Certified correlations of the spin-(2, 1) Heisenberg sawtooth chain

Each cell n ∈ ℤ has spins aₙ and bₙ of lengths 2 and 1 (ħ = 1), and

H = Σₙ [aₙ·bₙ + bₙ·aₙ₊₁ + aₙ·aₙ₊₁].

Bound the mean of O = aₙ·aₙ₊₁, averaged over n, in every ground state, and then other correlations.

Bounds are rounded outwards (lower ones down, upper ones up). Widths come from the printed bounds.

The spectrum of O runs from −6 to 4. A matrix-product state of bond dimension χ = 48 has energy at most U = −5.677 per cell. A ground state of H is a trial state for H + tΣₙO, so if that operator's energy is at least L(t), then t⟨O⟩ ≥ L(t) − U.

For t = −0.5, that operator is the sum of the translates of

K = a₁·b₁ + b₁·a₂ + 0.5 a₁·a₂.

The lowest sectors of K begin at −4.5 for total spin 0, −4.5 for 1 and −4 for 2. So ⟨O⟩ ≤ (−4.5 + 5.677)/(−0.5) ≤ −2.354.

Averaged over translations, any state's density matrix on the consecutive sites a₁, b₁, a₂, b₂, a₃, b₃ (written a₁…b₃) has equal marginals on its first and last four spins. Minimizing the energy over all such matrices, at round values of t picked with hindsight from the optimization below, gives:

t | L(t) | ⟨O⟩
−0.5 | −4.225 | ≤ −2.904
−0.2 | −5.0643 | ≤ −3.063
−0.1 | −5.4061 | ≤ −2.709
0.2 | −6.6121 | ≥ −4.676
0.5 | −7.950 | ≥ −4.546
1 | −10.312 | ≥ −4.635

With t optimized for each side, and shown rounded, the interval closes as follows. Each row rests on separate certificates, which are not printed. At infinite t, H drops out, which leaves a bound on O alone, such as an end of its spectrum. Widths are fractions of the operator's spectral range.

best cluster tried of each length, by L(0) | L(0) | best t (lower, upper) | ⟨O⟩ | width | time
a₁b₁a₂ | −7.00001 | ∞, −0.6667 | −6 to −2.515 | 35% | 0.09 s
a₁…b₂ | −6.522 | ∞, −0.6667 | −6 to −2.515 | 35% | 0.1 s
a₁…a₃ | −5.794 | 0.458, −0.2429 | −4.562 to −3.029 | 15% | 0.3 s
a₁…b₃ | −5.785 | 0.428, −0.25 | −4.542 to −3.083 | 15% | 1 s

Without any U, a₁…b₃ allows −5.001 to 4; with U = −4.49999 (χ = 1), −5.001 to −0.845; with U = −5.269 (χ = 2), −4.958 to −2.096; with U = −5.573 (χ = 4), −4.727 to −2.746; with U = −5.646 (χ = 8), −4.608 to −2.968.

The same method bounds other means. The last two columns, from the density matrix that gives L(0) and from the trial state, are uncertified.

operator | spectral range | proved on a₁…b₃ | width | at L(0) | trial state
aₙ·bₙ | 5 | −2.001 to 0.475 | 50% | −0.897 | −1.024
aₙ·aₙ₊₁ | 10 | −4.542 to −3.083 | 15% | −3.933 | −3.629
(aₙ·bₙ)² | 8 | 1.462 to 5.428 | 50% | 2.781 | 2.411
bₙ·bₙ₊₁ | 3 | −1.191 to 0.984 | 73% | −0.106 | −0.095
aₙ·bₙ₊₁ | 5 | −1.051 to 1.858 | 58% | 0.640 | 0.700
aₙ·aₙ₊₂ | 10 | −0.007 to 3.970 | 40% | 2.560 | 2.023
bₙ·bₙ₊₂ | 3 | −1.743 to 0.988 | 91% | −0.509 | −0.308

The signs of ⟨aₙ·bₙ⟩, ⟨bₙ·bₙ₊₁⟩, ⟨aₙ·bₙ₊₁⟩, ⟨aₙ·aₙ₊₂⟩ and ⟨bₙ·bₙ₊₂⟩ stay open.